Two-sided bounds for a Dirac particle in the Hulthén potential

In the continuum in three dimensions (ħ = c = 1, unit mass), the radial Dirac equations are G′ + κG/r = (1 + E − V)F and F′ − κF/r = (1 − E + V)G, with V = −0.04/(e^(0.05r) − 1). The less singular solution is taken at r = 0. Bound the lowest level above −1 for κ = −3 (3d5/2), κ = 2 (3d3/2) and κ = −4 (4f7/2). Errors are relative to the binding energy 1 − E.

Bounds are rounded outwards (lower ones down, upper ones up). Errors come from the printed numbers.

Eliminating F shows that Q = ∫[(G′ + κG/r)²/(1 + E − V) + (1 − E + V)G²] dr vanishes on an eigenfunction. Its denominator is positive for E > −1, as V ≤ 0. Completing the square with any guess y(r) for −F/G gives Q ≥ ∫(1 + y²)(L − E)G² dr, where L = V + (1 − y² + y′ − 2κy/r)/(1 + y²). So E ≥ inf L. Since Q falls as E rises, any G with Q < 0 at a trial energy under 1 puts a level below it (Talman's minimax). Averages are taken in G². From a simple start, and with coefficients from convex optimization, each step adds the term that does best and can be rounded and proved in interval arithmetic, with near ties going to the shorter formula. A few of the others, picked by rank, are compared with it, using unrounded and uncertified optima. The tables give L at a few radii, the lower bound's error, and the time to round and prove it. Errors are measured from the middle of a validated node count's interval.

Take κ = −3 (3d5/2). As V ≥ −0.8/r, E ≥ √(1 − (0.8/3)²) ≥ 0.9637 (98%).
1. With y = 0.136, L = V + (0.981504 + 0.816/r)/1.018496 ≥ 0.9636, tightest at r = ∞.
2. Adding 1/(50 + r) removes 98% of the error. That gain would be 99% as large with e^(−0.02r) and 64% with r/√(0.25 + r²). With y = 0.0956 + 2.25/(50 + r), y′ + 6y/r = 0.5736/r + 11.25(60 + r)/(r(50 + r)²) and L ≥ 0.98137, tightest at r ≈ 11 and 260.
3. Adding e^(−0.05r) removes 99.8% of the error. That gain would be 98% as large with r e^(−0.02r) and 36% with 1/(5 + r). With y = 0.0895 + 3.302/(50 + r) − 0.019698e^(−0.05r), y′ + 6y/r = 0.537/r + 16.51(60 + r)/(r(50 + r)²) + 0.0009849(r − 120)e^(−0.05r)/r and L ≥ 0.98165233, tightest at r ≈ 7.9 and 17.
A node count gives 0.981652829 < E < 0.981652830.
step | L(4) | L(8.1) | L(13) | L(18) | L(30) | error | time
1 | 0.9833 | 0.9825 | 0.9816 | 0.9808 | 0.9789 | 98% | 30 ms
2 | 0.98368 | 0.98152 | 0.98143 | 0.98173 | 0.98238 | 1.5% | 0.1 s
3 | 0.98165984 | 0.98165234 | 0.98165253 | 0.98165239 | 0.98165688 | 0.0027% | 0.3 s
G = r³ e^(−0.27r) has ⟨V⟩ ≈ −0.05413875 and ⟨0.27²/(1.981679 − V)⟩ ≈ 0.03581701, whose sum is below −0.018321, so E ≤ 0.981679 (0.14%). G = r^2.83 e^(−0.253r) has ⟨V⟩ ≈ −0.053689977 and ⟨(0.17/r + 0.253)²/(1.9816542 − V)⟩ ≈ 0.035344148, whose sum is below −0.0183458, so E ≤ 0.9816542 (0.0075%). The Schrödinger equation gives about 0.982241, rest mass included, which these bounds exclude even without the node count.

Take κ = 2 (3d3/2).
1. With y = 0.106 − 2.2/(0.5 + r), y′ − 4y/r = −0.424/r + 8.8(2 + 5r)/(r(1 + 2r)²) and L ≥ 0.9774, tightest at r ≈ 8.3.
2. Adding r e^(−0.05r) removes 88% of the error. That gain would be 99% as large with r/(400 + r²). With y = 0.1 − 2.35/(0.5 + r) + 0.0034r e^(−0.05r), y′ − 4y/r = −0.4/r + 9.4(2 + 5r)/(r(1 + 2r)²) − 0.00017(60 + r)e^(−0.05r) and L ≥ 0.98001, tightest at r ≈ 7.0 and 21.
3. Adding r/(25 + r²) removes 89% of the error. That gain would be 99.5% as large with e^(−0.5r). With y = 0.098 − 2.4446/(0.5 + r) + 0.00321r e^(−0.05r) + 0.1355r/(25 + r²), y′ − 4y/r = −0.392/r + 9.7784(2 + 5r)/(r(1 + 2r)²) − 0.0001605(60 + r)e^(−0.05r) − 0.6775(15 + r²)/(25 + r²)² and L ≥ 0.980317, tightest at r ≈ 7.7 and 17.
A node count gives 0.98035331 < E < 0.98035332.
step | L(4) | L(7.4) | L(12) | L(18) | L(30) | error | time
1 | 0.9923 | 0.9777 | 0.9788 | 0.9816 | 0.9841 | 15% | 0.1 s
2 | 0.98305 | 0.98003 | 0.98027 | 0.98007 | 0.98040 | 1.7% | 0.2 s
3 | 0.980428 | 0.980318 | 0.980344 | 0.980322 | 0.981001 | 0.18% | 0.4 s
G = r³ e^(−0.28r) has ⟨V⟩ ≈ −0.0567305 and ⟨(5/r − 0.28)²/(1.98047 − V)⟩ ≈ 0.0371905, whose sum is below −0.01953, so E ≤ 0.98047 (0.59%). G = r^2.65 e^(−0.252r) has ⟨V⟩ ≈ −0.058138549 and ⟨(4.65/r − 0.252)²/(1.9803546 − V)⟩ ≈ 0.038493059, whose sum is below −0.0196454, so E ≤ 0.9803546 (0.0065%).

Take κ = −4 (4f7/2). As V ≥ −0.8/r, E ≥ √(1 − (0.8/4)²) ≥ 0.9797 (409%).
1. With y = 0.0449 + 0.0582e^(−0.01r), y′ + 8y/r = 0.3592/r + 0.000582(800/r − 1)e^(−0.01r) and L ≥ 0.995967, tightest at r ≈ 21.
2. Adding r e^(−0.02r) removes 98% of the error. That gain would be 99% as large with e^(−0.02r). With y = 0.0399 + 0.06115e^(−0.01r) + 0.00017615r e^(−0.02r), y′ + 8y/r = 0.3192/r + 0.0006115(800/r − 1)e^(−0.01r) + 0.000003523(450 − r)e^(−0.02r) and L ≥ 0.99600863, tightest at r ≈ 15 and 34.
3. Adding r/√(400 + r²) removes 54% of the error. That gain would be 88% as large with r/(10000 + r²). With y = 0.0404 + 0.06063e^(−0.01r) + 0.0001405r e^(−0.02r) + 0.0005737r/√(400 + r²), y′ + 8y/r = 0.3232/r + 0.0006063(800/r − 1)e^(−0.01r) + 0.00000281(450 − r)e^(−0.02r) + 0.0045896(450 + r²)/(400 + r²)^(3/2) and L ≥ 0.99600906, tightest at r ≈ 4.9, 20 and 37.
A node count gives 0.996009421 < E < 0.996009422.
step | L(9) | L(16) | L(24) | L(34) | L(50) | error | time
1 | 0.996390 | 0.995999 | 0.995974 | 0.996016 | 0.996040 | 1.1% | 0.1 s
2 | 0.99601162 | 0.99600866 | 0.99600909 | 0.99600865 | 0.99601788 | 0.020% | 0.2 s
3 | 0.99600992 | 0.99600926 | 0.99600917 | 0.99600916 | 0.99601263 | 0.0091% | 0.4 s
G = r⁴ e^(−0.18r) has ⟨V⟩ ≈ −0.02002892 and ⟨0.18²/(1.996043 − V)⟩ ≈ 0.01607146, whose sum is below −0.003957, so E ≤ 0.996043 (0.84%). G = r^3.61 e^(−0.164r) has ⟨V⟩ ≈ −0.020378345 and ⟨(0.39/r + 0.164)²/(1.9960151 − V)⟩ ≈ 0.016393408, whose sum is below −0.0039849, so E ≤ 0.9960151 (0.14%).

Without the node counts, the best bounds above put E(2) − E(−3) between −0.001338 and −0.001297, which fixes the sign of this spin–orbit splitting, and E(−4) − E(2) between 0.015654 and 0.015699.